How many s, p, d, f and g electrons does Gd¹³⁺ have?

Gd¹³⁺ (antimony-like gadolinium) has 51 electrons and a fixed nucleus, with H = Σᵢ(−½∇ᵢ² − 64/rᵢ) + W (continuum, nonrelativistic, atomic units), where W sums 1/rᵢⱼ over 1275 pairs. Let n count the electrons with orbital angular momentum l. Bound ⟨n⟩ in an exact ground state, of energy E.

Bounds are rounded outwards (lower ones down, upper ones up). The gap and percentages come from the printed numbers.

The Hartree–Fock determinant [Kr] 4d¹⁰ 4f⁵ ⁶H° gives E ≤ −10771. So for any number t, a lower bound L on H + tn gives, in the ground state, t⟨n⟩ ≥ L − E ≥ L + 10771. Smearing the 51 electrons to Gaussians of width s lowers their repulsion, and their difference from a screening charge (charges q shaped like exp(−r²/a²)) has a positive Coulomb energy. Dropping that square gives Onsager's inequality W ≥ Σᵢu(rᵢ) − D, with u(r) = maxₛ[Σq erf(r/√(a² + s²))/r − 1/(√(2π)s)] and D = ΣΣqq′/√(π(a² + a′²)). That leaves independent electrons, whose lowest levels we add up. At t = 0, (q, a) = (1.7, 0.023), (6.2, 0.067), (16.5, 0.18), (26.3, 0.51) gives D ≤ 3728.71 (the unrounded sum of self-energies near 50.1, 229, 603, 541 and cross terms near 168, 174, 98.8, 601, 358, 905). At a few radii, with one term for each Gaussian and the smeared electron's self-energy last, adding the terms as rounded:

r | best s | u(r) | screened charge 64 − ru
0.01 | 0.016 | 66 + 101 + 103 + 58 − 25 = 303 | 61.0
0.03 | 0.021 | 47 + 94 + 102 + 58 − 19 = 282 | 55.5
0.1 | 0.042 | 16.9 + 57.4 + 91.7 + 57.3 − 9.5 = 213.8 | 42.6
0.3 | 0.099 | 5.7 + 20.7 + 52.9 + 51.4 − 4.0 = 126.7 | 26.0
1 | 0.35 | 1.70 + 6.20 + 16.49 + 25.72 − 1.14 = 48.97 | 15.0

Lower bounds on the filled levels of −½∇² − 64/r + u are 1s² −1759.55, 2s² −291.78, 2p⁶ −279.34, 3s² −72.84, 3p⁶ −67.10, 3d¹⁰ −56.15, 4s² −22.19, 4p⁶ −19.86, 4d¹⁰ −15.60, 4f⁵ −10.16, so E ≥ −7258.82 − 3728.71 ≥ −10988. That gap, 217 or 2.0% of the upper bound's size, gets divided by t, so t can't be small, while a large t distorts the atom.

The term tn shifts every level of one l by t, so t > 0 bounds the count from below and t < 0 from above. Each time the screening is refitted and the levels are refilled. An l that the determinant leaves empty is only lowered. The table has the best t tried from a round series, and, if that gives information, a smaller and a larger one.

l | t | L | count
s | 150 | −10237 | ≥ 3.5
s | 300 | −9659 | ≥ 3.7
s | 700 | −8859 | ≥ 2.7
s | −15 | −11163 | ≤ 26.2
s | −30 | −11440 | ≤ 22.3
s | −70 | −12557 | ≤ 25.6
p | 30 | −10570 | ≥ 6.7
p | 70 | −10145 | ≥ 8.9
p | 150 | −9665 | ≥ 7.3
p | −15 | −11335 | ≤ 37.6
p | −30 | −11818 | ≤ 34.9
p | −70 | −13219 | ≤ 35.0
d | 20 | −10733 | ≥ 1.9
d | 50 | −10435 | ≥ 6.7
d | 100 | −10356 | ≥ 4.1
d | −30 | −11819 | ≤ 35.0
d | −70 | −13139 | ≤ 33.9
d | −150 | −16335 | ≤ 37.1
f | 7000 | −10980 | ≥ −0.1 (no information)
f | −20 | −11253 | ≤ 24.1
f | −50 | −11943 | ≤ 23.5
f | −100 | −13472 | ≤ 27.1
g | −10 | −11003 | ≤ 23.2
g | −20 | −11097 | ≤ 16.3
g | −50 | −11746 | ≤ 19.5

With the s levels raised by 300, (q, a) = (1.8, 0.025), (5.1, 0.067), (14.2, 0.18), (29.4, 0.49) gives D ≤ 3452.47 and, per electron, the lower bounds 1s² −1480.28, 2p⁶ −293.80, 3p⁶ −72.72, 3d¹⁰ −62.76, 4p⁶ −21.19, 4d¹⁰ −16.92, 4f¹¹ −11.12, so H + tn ≥ −6205.94 − 3452.47 ≥ −9659. Compared with t = 0, the filling has 6 more in 4f, with 2 fewer in 2s, 2 fewer in 3s and 2 fewer in 4s. Hence the s count is ≥ (−9659 + 10771)/300 ≥ 3.7.

With the p levels lowered by 30, (q, a) = (2.9, 0.029), (10.1, 0.098), (19.6, 0.26), (17.5, 1.3) gives D ≤ 3075.82 and, per electron, the lower bounds 1s² −1776.56, 2p⁶ −326.41, 2s² −308.78, 3p⁶ −113.02, 3s² −88.66, 3d¹⁰ −72.35, 4p⁶ −61.61, 5p⁶ −44.39, 6p⁶ −37.48, 7p⁵ −34.55, so H + tn ≥ −8741.71 − 3075.82 ≥ −11818. Compared with t = 0, the filling has 6 more in 5p, 6 more in 6p and 5 more in 7p, with 2 fewer in 4s, 10 fewer in 4d and 5 fewer in 4f. Hence the p count is ≤ (−11818 + 10771)/(−30) ≤ 34.9.

With the d levels lowered by 70, (q, a) = (2.5, 0.027), (10, 0.093), (19.8, 0.25), (18, 0.92) gives D ≤ 3335.10 and, per electron, the lower bounds 1s² −1769.64, 2s² −301.35, 2p⁶ −289.00, 3d¹⁰ −135.66, 4d¹⁰ −92.38, 3s² −82.27, 5d¹⁰ −79.70, 3p⁶ −76.58, 6d³ −75.43, so H + tn ≥ −9803.69 − 3335.10 ≥ −13139. Compared with t = 0, the filling has 10 more in 5d and 3 more in 6d, with 2 fewer in 4s, 6 fewer in 4p and 5 fewer in 4f. Hence the d count is ≤ (−13139 + 10771)/(−70) ≤ 33.9.

Taking the best rows, and that each count lies between 0 and 51:

l | determinant | certified
s | 2 + 2 + 2 + 2 | 3.7 to 22.3
p | 6 + 6 + 6 | 8.9 to 34.9
d | 10 + 10 | 6.7 to 33.9
f | 5 | 0.0 to 23.5
g | 0 | 0.0 to 16.3

The lower bounds account for 19.3 of the 51 electrons, or 38%. The table shows a positive mean count for s, p and d, and leaves that open for f and g.